Ground state of a quantum graph with one independent loop and five Dirichlet ends

The wires are AB, AC, AD, HO of length 2; CF, FH, DO, FO of length 3; CD, DE, EG, EO, HO of length 6. On each, the Hamiltonian is −d²/dx². At an end marked O, ψ = 0. At the vertices A to H, ψ is continuous and its outgoing slopes add up to zero. Bound the lowest level λ₁.

Bounds are rounded outwards (lower ones down, upper ones up), and the tabulated energies are rounded up. Gaps come from the printed bounds.

The total length is 50, and cutting AB or EG would isolate a part from O, so rearrangement onto an interval with one free end gives λ₁ ≥ π²/10000 ≥ 0.000986.

The torsion function w solves −w″ = 1. Its vertex values, named after the vertices, obey Σ(own − neighbour's)/ℓ = Σℓ/2, summed over a vertex's wires, of lengths ℓ:

3A − B − C − D = 6
−A + B = 2
−3A + 6C − D − 2F = 33
−3A − C + 7D − E = 51
−D + 3E − G = 54
−2C + 6F − 2H = 27
−E + G = 18
−2F + 6H = 33

So (A, B, C, D, E, F, G, H) = (3722, 3882, 3480, 3324, 4542, 1875, 5982, 1065)/80.

wire | ℓ | w, with x from the first end | maximum | ∫w | ∫w²
AB | 2 | 1861/40 + 2x − x²/2 | 1941/40 at B | 95.72 | 4581.6
AC | 2 | 1861/40 − 41x/80 − x²/2 | 1861/40 at A | 90.69 | 4114.1
AD | 2 | 1861/40 − 119x/80 − x²/2 | 1861/40 at A | 88.74 | 3941.7
CD | 6 | 87/2 + 107x/40 − x²/2 | 47.08 at x = 107/40 | 5463/20 | 12447.9
CF | 3 | 87/2 − 83x/16 − x²/2 | 87/2 at C | 3285/32 | 3613.7
DE | 6 | 831/20 + 443x/80 − x²/2 | 56.88 at x = 443/80 | 12519/40 | 16452.3
EG | 6 | 2271/40 + 6x − x²/2 | 2991/40 at G | 8253/20 | 28552.8
FH | 3 | 375/16 − 15x/8 − x²/2 | 375/16 at F | 459/8 | 1123.3
DO | 3 | 831/20 − 247x/20 − x²/2 | 831/20 at D | 2583/40 | 1821.9
EO | 6 | 2271/40 − 517x/80 − x²/2 | 2271/40 at E | 7533/40 | 7533.6
FO | 3 | 375/16 − 101x/16 − x²/2 | 375/16 at F | 1197/32 | 604.1
HO | 6 | 213/16 + 25x/32 − x²/2 | 13.62 at x = 25/32 | 927/16 | 658.9
HO | 2 | 213/16 − 181x/32 − x²/2 | 213/16 at H | 671/48 | 127.3

For a positive function, the least value of −w″/w is a lower bound (Barta), so λ₁ ≥ 1/max w ≥ 0.01337. As a trial state, w gives λ₁ ≤ ∫w/∫w² ≈ 1796.2/85573, at most 0.02100.

Grounding one more vertex (ψ = 0 there) gives a lowest level of at most λ₂. The new torsion function peaks at 61.61 for A, 66.95 for B, 639/10 for C, 54 for D, 36.18 for E, 71.17 for F, 42.59 for G and 73.92 for H. With E grounded it has A = 3931/115, B = 4161/115, C = 3867/115, D = 615/23, F = 4539/230, G = 18, H = 1389/115 and peaks at B, so Barta gives λ₂ ≥ 0.0276.

The energy of w is 1796.2/85573 ≈ 0.02099, and its variance is 50/85573 − 0.02099² ≈ 0.0001437. Temple's bound is 0.02099 − 0.0001437/(0.0276 − 0.02099), which leaves nothing. Each further step solves −v″ = w and replaces w by v. The table gives its energy and variance, and Temple's bound both with λ₂ ≥ 0.0276 and with λ₂ ≥ 0.0399, which an exact count of levels proves.

step | upper | variance | lower, with 0.0276 | with 0.0399 | smaller gap/upper | time so far
1 | 0.02100 | 0.0001437 | no bound | 0.01339 | 36% | <1 ms
2 | 0.01961 | 6.52×10⁻⁶ | 0.01879 | 0.01928 | 1.7% | 2 ms
3 | 0.019406 | 1.25×10⁻⁶ | 0.019253 | 0.019345 | 0.31% | 5 ms
4 | 0.019361 | 2.9×10⁻⁷ | 0.019325 | 0.019346 | 0.077% | 7 ms